Replacing the long-range repulsion in a C₁₂H₁₂ hydrocarbon with one hexagon by a short-range lower bound

The molecule is C₁₂H₁₂, with the SMILES C=CC1=CC(=C)C(=C)C(C=C)=C1. Its 12 carbons, numbered in that order, have one π orbital each, and the 12 bonds are 1–2–3–4–5–6, 7–8, 9–10–11, 3–12, 5–7, 7–9 and 9–12. The Hamiltonian is H = −t Σ hᵢⱼ + U Σ nᵢ↑nᵢ↓ + Σ Vᵢⱼ(nᵢ − 1)(nⱼ − 1), where hᵢⱼ = Σσ (c†ᵢσ cⱼσ + h.c.) hops along a bond. Here t = 2.4 eV and U = 11.26 eV. The geometry is idealized as flat, with bonds of 1.4 Å, regular rings, radial bonds from the rings and 120° angles in the chains; 1–2–3–12 and 7–9–10–11 are trans. The last sum has each pair of atoms once. At r Å apart, Vᵢⱼ is Ohno's form U/√(1 + (Ur/14.4)²) rounded to 0.01 eV, which at the shortest distances gives 7.59 eV at 1.40 Å, 5.25 eV at 2.425 Å and 4.68 eV at 2.80 Å.

E₀ is the lowest energy of this finite Pariser–Parr–Pople model with 12 π electrons. How much of the repulsion can a short-range model keep, while staying below it as an operator?

Bounds are rounded outwards (lower ones down, upper ones up), and the uniform repulsion W is rounded down. Errors come from the printed numbers.

Up to one-body terms the repulsion is ½Σᵢⱼ Vᵢⱼnᵢnⱼ, with Vᵢᵢ = U. Some of its rows are:
atom 1: 11.26, 7.59, 5.25, 4.68, 3.28, 2.77, 2.77, 2.20, 2.87, 2.31, 2.20, 3.67
atom 2: 7.59, 11.26, 7.59, 5.25, 3.67, 2.87, 3.28, 2.51, 3.67, 2.87, 2.77, 5.25
atom 3: 5.25, 7.59, 11.26, 7.59, 5.25, 3.67, 4.68, 3.28, 5.25, 3.67, 3.28, 7.59
atom 4: 4.68, 5.25, 7.59, 11.26, 7.59, 5.25, 5.25, 3.67, 4.68, 3.28, 2.77, 5.25
atom 5: 3.28, 3.67, 5.25, 7.59, 11.26, 7.59, 7.59, 5.25, 5.25, 3.67, 2.87, 4.68
atom 6: 2.77, 2.87, 3.67, 5.25, 7.59, 11.26, 5.25, 4.68, 3.67, 2.87, 2.31, 3.28

Put xᵢ = nᵢ − 1, so that Σxᵢ = 0; all eigenvalues below are on such neutral vectors. If V − W is positive semidefinite on them, dropping ½x·(V − W)x can only lower the energy. This is Onsager's argument, and it leaves the repulsion W and a one-body potential. The simpler model's ground state, tried in the full H, also gives an upper bound. A uniform on-site W can be as large as V's least eigenvalue, 1.613 eV, whose charge pattern is (0.07, −0.13, 0.35, −0.30, 0.40, −0.11, −0.47, 0.17, 0.45, −0.20, 0.09, −0.31). With W = 1.61 eV, the dropped term's mean in H's numerical ground state is spread over V's eigenvectors as follows.

eigenvalue v | ⟨x²⟩ along it | ½(v − 1.61)⟨x²⟩
1.613 | 0.7514 | 0.001
2.165 | 0.6214 | 0.172
2.332 | 0.6130 | 0.221
3.452 | 0.5450 | 0.502
3.569 | 0.5509 | 0.540
4.938 | 0.4319 | 0.719
5.239 | 0.2833 | 0.514
8.003 | 0.1495 | 0.478
9.125 | 0.1717 | 0.645
15.046 | 0.0751 | 0.505
17.635 | 0.0638 | 0.511

A small semidefinite program then chooses, for each of three ranges, a W that is positive semidefinite on neutral vectors and makes that mean nearly least, and V − W ⪰ 0 is checked exactly after rounding. The longest-ranged W is not shown. The table has each entry where some W isn't 0.

atom or pair | V | W on-site | W up to one bond
1 | 11.26 | 4.18 | 5.96
2 | 11.26 | 1.99 | 4.01
3 | 11.26 | 0.18 | 4.15
4 | 11.26 | 3.01 | 4.50
5 | 11.26 | 0.12 | 4.09
6 | 11.26 | 4.60 | 5.08
7 | 11.26 | 0.83 | 4.03
8 | 11.26 | 4.43 | 4.96
9 | 11.26 | 1.22 | 3.85
10 | 11.26 | 0.72 | 5.25
11 | 11.26 | 4.99 | 6.31
12 | 11.26 | 2.55 | 4.04
1–2 | 7.59 | 0 | 1.73
2–3 | 7.59 | 0 | 1.12
3–4 | 7.59 | 0 | 1.41
3–12 | 7.59 | 0 | 1.46
4–5 | 7.59 | 0 | 1.43
5–6 | 7.59 | 0 | 1.44
5–7 | 7.59 | 0 | 1.32
7–8 | 7.59 | 0 | 1.35
7–9 | 7.59 | 0 | 1.26
9–10 | 7.59 | 0 | 1.31
9–12 | 7.59 | 0 | 1.16
10–11 | 7.59 | 0 | 2.49

Each interacting model's energy is certified by Barta's inequality in Lieb's cone of spin-reflection-positive states, in about 6.5 s. The best determinant found, which breaks spin symmetry with |n↑ − n↓| up to 0.64, gives −23.581 eV, which is 1.790 eV above the last row's upper bound. Errors are measured from that bound, as shares of this correlation energy.

W | largest eigenvalue of V − W | dropped term's mean in H's state | Σ⟨nᵢ↑nᵢ↓⟩ in the simpler model | E₀ ≥ | E₀ ≤ | lower bound's error
none (Hartree) | 17.64 | 8.235 | 3.00 | −35.646 | −22.956 | 574%
uniform on-site | 16.03 | 4.808 | 2.64 | −31.108 | −24.170 | 321%
on-site | 15.39 | 3.550 | 2.39 | −29.511 | −24.632 | 231%
up to one bond | 10.52 | 1.555 | 2.28 | −27.064 | −25.207 | 95%
up to two bonds | 7.94 | 0.915 | 2.21 | −26.355 | −25.290 | 55%
all of V | 0.00 | 0.000 | 2.13 | −25.372 | −25.371 | –

Cutting V off in the fluctuations x, while keeping the one-body potential, isn't safe. Taking U alone or U and the bonds' Vᵢⱼ as W leaves least eigenvalues of −9.65 and −10.95 eV in V − W, and gives energies of about −14.598 and −34.357 eV, the first of which is above E₀.